Consistent marginals for the spin-(½, 1) XXZ ladder with unequal legs, and with single-ion anisotropy

Each cell n ∈ ℤ has spins aₙ and bₙ of lengths ½ and 1 (ħ = 1), and

H = Σₙ [aˣₙaˣₙ₊₁ + aʸₙaʸₙ₊₁ + 3 aᶻₙaᶻₙ₊₁ + 0.75 (bˣₙbˣₙ₊₁ + bʸₙbʸₙ₊₁) + 2.25 bᶻₙbᶻₙ₊₁ + 2 (aˣₙbˣₙ + aʸₙbʸₙ) + 6 aᶻₙbᶻₙ + 0.5 (bᶻₙ)²].

Bound the ground-state energy per cell, e, by requiring a cluster's density matrix to look translation invariant.

Gaps and percentages come from the printed, rounded numbers, unless stated otherwise.

On the consecutive sites b₁, a₂, b₂, a₃, b₃ (written b₁…b₃), sharing each term equally among its copies gives

K = aˣ₂aˣ₃ + aʸ₂aʸ₃ + 3 (aᶻ₂aᶻ₃ + aᶻ₂bᶻ₂ + aᶻ₃bᶻ₃) + (3/8) (bˣ₁bˣ₂ + bʸ₁bʸ₂ + bˣ₂bˣ₃ + bʸ₂bʸ₃) + (9/8) (bᶻ₁bᶻ₂ + bᶻ₂bᶻ₃) + aˣ₂bˣ₂ + aʸ₂bʸ₂ + aˣ₃bˣ₃ + aʸ₃bʸ₃ + (1/6) [(bᶻ₁)² + (bᶻ₂)² + (bᶻ₃)²],

whose translates add up to H. The lowest sectors of K begin at −5.028 for total Sᶻ = 0 (26 states), −5.84254 for ±1 (22) and −2.546 for ±2 (13). So e ≥ −5.8426 (bounds are verified and rounded outwards). Averaged over translations, the true state has the same reduced density matrix (marginal) on b₁a₂b₂ and b₂a₃b₃, and minimizing ⟨K⟩ under that condition raises the bound to −5.7798. To see what matters, each row below requires one more operator to have the same mean on all its copies in the cluster. Each was picked for its gain and simplicity, from up to 13 tried at that step.

operator | copies' means in the previous optimal density matrix | e ≥ | part of the full gain so far | lost if only this row is dropped (from unrounded values)
(bᶻₙ)² | 0.986, 0.958, 0.959 | −5.8222 | 32% | 13%
aˣₙbˣₙ + aʸₙbʸₙ | −0.184, −0.242 | −5.8045 | 61% | 31%
bˣₙaˣₙ₊₁(bᶻₙ₊₁)² + bʸₙaʸₙ₊₁(bᶻₙ₊₁)² | 0.003, 0.017 | −5.7936 | 78% | 28%
aᶻₙbᶻₙ | −0.476, −0.479 | −5.7872 | 88% | 11%
{bₙ·bₙ₊₁, bₙ₊₁·aₙ₊₁} (anticommutator) | 1.39, 1.29 | −5.7858 | 90% | 5%
bᶻₙbᶻₙ₊₁ | −0.932, −0.938 | −5.7838 | 94% | 4%
(bₙ·bₙ₊₁)² | 2.130, 2.106 | −5.7835 | 94% | 0.5%

The multipliers of these conditions add terms that cancel between translates. Rounded, they give the certificate

K′ = aˣ₂aˣ₃ + aʸ₂aʸ₃ + 3 aᶻ₂aᶻ₃ + 0.375 (bˣ₁bˣ₂ + bʸ₁bʸ₂) + 0.375 (bˣ₂bˣ₃ + bʸ₂bʸ₃) + 1.96 bᶻ₁bᶻ₂ + 0.29 bᶻ₂bᶻ₃ + 1.72 (aˣ₂bˣ₂ + aʸ₂bʸ₂) + 0.28 (aˣ₃bˣ₃ + aʸ₃bʸ₃) + 6.62 aᶻ₂bᶻ₂ − 0.62 aᶻ₃bᶻ₃ + 1.4 (bᶻ₁)² − 0.6 (bᶻ₂)² − 0.3 (bᶻ₃)² − 2.06 [bˣ₁aˣ₂(bᶻ₂)² + bʸ₁aʸ₂(bᶻ₂)²] + 2.06 [bˣ₂aˣ₃(bᶻ₃)² + bʸ₂aʸ₃(bᶻ₃)²] + 0.06 {b₁·b₂, b₂·a₂} − 0.06 {b₂·b₃, b₃·a₃} + 0.02 (b₁·b₂)² − 0.02 (b₂·b₃)².

The lowest sectors of K′ begin at −5.782 for total Sᶻ = 0, −5.78375 for ±1 and −5.604 for ±2. So e ≥ −5.7838. The last row's −5.7835 uses the multipliers before rounding, and the full −5.7798 uses all the conditions, in separate certificates.

Matrix-product states of bond dimension χ give e ≤ −5.746 (χ = 2), −5.7676 (χ = 4) and −5.7679 (χ = 8 to 32). The best product state found has −5.5000, so the correlation energy is about 0.2679. The table's three lower bounds impose no condition, equal means for the terms of H, and equal marginals. The gap from the third to −5.7679 is given relative to the correlation energy.

best cluster tried of each length | states | no condition | terms of H | marginals | gap | time
a₁…b₂ | 36 | −5.984 | −5.984 | −5.984 | 81% | 0.3 s
b₁…b₃ | 108 | −5.8426 | −5.8041 | −5.7798 | 4.4% | 0.1 s
a₁…b₃ | 216 | −5.817 | −5.779 | −5.7740 | 2.3% | 0.1 s
a₁…a₄ | 432 | −5.819 | −5.7771 | −5.7703 | 0.90% | 0.5 s

Hence −5.7703 ≤ e ≤ −5.7679. The lower bound comes from the marginals on a₁…a₄, by a separate certificate that is not printed. On a₁…a₄, operators outside H close 74% of the gap left at −5.7771.

uncertified mean (a selection) | optimum on 5 spins | on 7 | trial state
aˣₙaˣₙ₊₁ + aʸₙaʸₙ₊₁ | −0.045 | −0.036 | −0.035
aᶻₙaᶻₙ₊₁ | −0.228 | −0.228 | −0.229
bˣₙbˣₙ₊₁ + bʸₙbʸₙ₊₁ | −0.167 | −0.147 | −0.139
bᶻₙbᶻₙ₊₁ | −0.939 | −0.943 | −0.945
aˣₙbˣₙ + aʸₙbʸₙ | −0.208 | −0.205 | −0.202
aᶻₙbᶻₙ | −0.480 | −0.482 | −0.483
(bᶻₙ)² | 0.966 | 0.969 | 0.970
bˣₙaˣₙ₊₁(bᶻₙ₊₁)² + bʸₙaʸₙ₊₁(bᶻₙ₊₁)² | 0.007 | 0.007 | 0.007

The optimum has entropy 1.18 bits on b₁…b₃ but 1.27 on b₁a₂b₂, a drop that no translation-invariant state can have. On a₁…a₄ the drop is 0.077 bits.

With coefficient g on O = (bᶻₙ)², equal marginals within a₁…a₄ and freshly optimized trial states with χ ≤ 16 give:

g | e ≥ | e ≤ | product state | gap | ⟨O⟩ at the optimum | in the trial state
0.25 | −6.0128 | −6.0107 | −5.7500 | 0.81% | 0.971 | 0.972
0.5 | −5.7703 | −5.7679 | −5.5000 | 0.90% | 0.969 | 0.970
0.75 | −5.5284 | −5.5256 | −5.2500 | 1.0% | 0.967 | 0.968
1 | −5.2871 | −5.2838 | −5.0000 | 1.2% | 0.964 | 0.966
1.5 | −4.8066 | −4.8021 | −4.5000 | 1.5% | 0.958 | 0.961